Temple's bound by hand for the lowest S level of charges −2, −1, +8 with masses 8, 1, 32

Particles 1, 2 and 3 have charges −2, −1, +8 and masses 8, 1, 32, and move in continuous space. With ħ = 1,
H = p₁²/16 + p₂²/2 + p₃²/64 − 16/r₁ − 8/r₂ + 2/r₁₂,
where r₁ and r₂ are measured from particle 3 and p₃ = −p₁ − p₂.
The S sector has L = 0 and even parity. Its continuum starts at E∞ = −819.2, the 1s energy of the pair (1, 3), whose reduced mass is 6.4. Enclose its lowest level E₁ with a single exponential, relative to the binding energy B = E∞ − E₁.

Bounds are rounded outwards (lower ones down, upper ones up). Gaps and the final percentages come from the printed numbers.

Removing the recoil. Particle 3's kinetic energy and a share of particle 1's attraction form a hydrogenic problem, so p₃²/64 − 3.2/r₁ ≥ −32 × 3.2²/2. That leaves an atom with a fixed centre:
H ≥ H′ = p₁²/16 + p₂²/2 − 12.8/r₁ − 8/r₂ + 2/r₁₂ − 163.84

The next level. Removing the positive term 2/r₁₂ lowers the first levels to −851.2 (1s1s), −827.2 (1s2s) and −822.755… (1s3s). On 1s1s and 1s2s, r₁₂ has the matrix D ≈ [0.18826, −0.069680; −0.069680, 0.75019], and by Cauchy–Schwarz 1/r₁₂ is at least the operator that is D⁻¹ on them and 0 elsewhere (Bazley's projection). Adding 2D⁻¹ to their energies gives [−840.198, 1.022; 1.022, −824.439], with eigenvalues −840.26 and −824.37. 1s3s and the higher states stay put, so, rounding down, E₂ ≥ −824.4. With no level in between, (H − E₁)(H + 824.4) ≥ 0, which is Temple's E₁ ≥ ⟨H⟩ − σ²/(−824.4 − ⟨H⟩) for a state with ⟨H⟩ < −824.4 and variance σ².

An uncorrelated function. Take φ = exp(−102.5r₁ − 5r₂), with θᵢ the angle at particle i:
Hφ/φ ≈ −833.6914 + 0.015625/r₁ − 2.84375/r₂ + 2/r₁₂ − 16.0156 cos θ₃.
Here ⟨1/r₁⟩ = 102.5, ⟨1/r₂⟩ = 5, ⟨1/r₁₂⟩ ≈ 4.97887 and ⟨cos θ₃⟩ = 0, so ⟨H⟩ ≈ −833.6914 + 1.6016 − 14.2188 + 9.9577 = −836.3509, which rounds up to −836.35. Also ⟨1/r₁₂²⟩ ≈ 48.9106, ⟨1/r₁²⟩ = 21012.5, ⟨1/(r₁r₁₂)⟩ ≈ 511.391, ⟨1/r₂²⟩ = 50, ⟨1/(r₂r₁₂)⟩ = 86100/1849, ⟨cos² θ₃⟩ = 1/3 and ⟨cos θ₃/r₁₂⟩ = 16810/79507. The covariances of 1/r₁, 1/r₂, 1/r₁₂ and cos θ₃ are
[10510, 0, 1.057, 0; 0, 25.00, 21.67, 0; 1.057, 21.67, 24.12, 0.2114; 0, 0, 0.2114, 0.3333].
Weighted by the coefficients in Hφ/φ, the diagonal gives 2.57 + 202.17 + 96.48 + 85.49 and the cross terms −259.97, so σ² ≈ 126.7. Subtracting 126.7/11.95 gives −846.96 ≤ E₁ ≤ −836.35.

A correlated function. Take φ = exp(−102.5r₁ − 2r₂ − 0.4r₁₂):
Hφ/φ ≈ −822.95328 + 0.015625/r₁ − 5.9375/r₂ + 2.45/r₁₂ − 5.125 cos θ₁ − 0.8 cos θ₂ − 6.40625 cos θ₃.
Here ⟨1/r₁⟩ ≈ 102.508, ⟨1/r₂⟩ ≈ 2.39959, ⟨1/r₁₂⟩ ≈ 2.39793, ⟨cos θ₁⟩ ≈ 0.0194920, ⟨cos θ₂⟩ ≈ 0.998965 and ⟨cos θ₃⟩ ≈ 0.00389840, so ⟨H⟩ ≈ −822.95328 + 1.60169 − 14.24757 + 5.87493 − 0.09990 − 0.79917 − 0.02497 = −830.64827, which rounds up to −830.648. The covariances of 1/r₁, 1/r₂, 1/r₁₂, cos θ₁, cos θ₂ and cos θ₃ are
[10507, 0.020970, 0.10485, −0.66550, 0.052426, −0.13310; 0.020970, 5.7492, 5.3737, 0.052426, −0.010978, −4.2841e-5; 0.10485, 5.3737, 5.7065, −2.1261e-4, −0.010896, 0.052426; −0.66550, 0.052426, −2.1261e-4, 0.33328, −1.0631e-4, −0.33275; 0.052426, −0.010978, −0.010896, −1.0631e-4, 8.5623e-5, −1.0710e-4; −0.13310, −4.2841e-5, 0.052426, −0.33275, −1.0710e-4, 0.33335].
Weighted by the coefficients in Hφ/φ, the diagonal gives 2.57 + 202.68 + 34.25 + 8.75 + 0.00005 + 13.68 and the cross terms −176.57, so σ² ≈ 85.4. Subtracting 85.4/6.248 gives −844.32 ≤ E₁ ≤ −830.648.

For scale, a separate calculation with 111 Hylleraas terms gives −836.81036 ≤ E₁ ≤ −836.80936, whose upper end gives B ≈ 17.6. These are several choices of exp(−αr₁ − βr₂ + γr₁₂), some tuned on a coarse grid:
choice | α, β, γ | E₁ ≤ | σ² | E₁ ≥ | gap/B
hydrogenic | 102.4, 7.7575…, 0 | −834.863 | 383.2 | −871.49 | 2.1
tuned for ⟨H⟩ at γ = 0 | 102.5, 6, 0 | −836.708 | 138.613 | −847.98 | 0.64
tuned for Temple at γ = 0 | 102.5, 5, 0 | −836.35 | 126.7 | −846.96 | 0.60
tuned for ⟨H⟩ | 102.5, 6, 0 | −836.708 | 138.613 | −847.98 | 0.64
tuned for Temple | 102.5, 2, −0.4 | −830.648 | 85.4 | −844.32 | 0.78
exact cusps | 102.4, 7.7575…, 16/9 | −836.15 | 749 | −899.9 | 3.6

One more term, ψ = (1 + t f) exp(−102.5r₁ − 2r₂ − 0.4r₁₂), with t chosen for the lower bound:
f | t | E₁ ≤ | σ² | E₁ ≥ | gap/B
r₁r₂ | 0.12 | −830.64 | 83.3 | −843.99 | 0.76
r₁ | 0.1 | −830.649 | 82.67 | −843.88 | 0.75
r₂² | 0.26 | −829.52 | 74.37 | −844.05 | 0.83
The table leaves out f = r₁₂, r₁₂², r₁r₂ cos θ₃, (r₁ − r₂)², r₂ and (r₁₂ − r₂), each of which removes under 3% of the lower bound's error. For f = r₁, in Lehmann's form, E₁ ≥ −824.4 + ‖(H + 824.4)ψ‖²/⟨ψ|H + 824.4|ψ⟩ ≈ −824.4 − (124.4 − 48.78t + 255.3t²)/(6.248 + 0.1997t − 0.07609t²), which at t = 0.1 is at least −843.88.

Measured from −836.80936, that function's upper bound is 35% of B higher and its lower bound 40% lower, against 82% without repulsion. Bazley's small matrix itself gives E₁ ≥ −840.3, which is 20% lower, and so beats every Temple bound from these one- and two-term functions.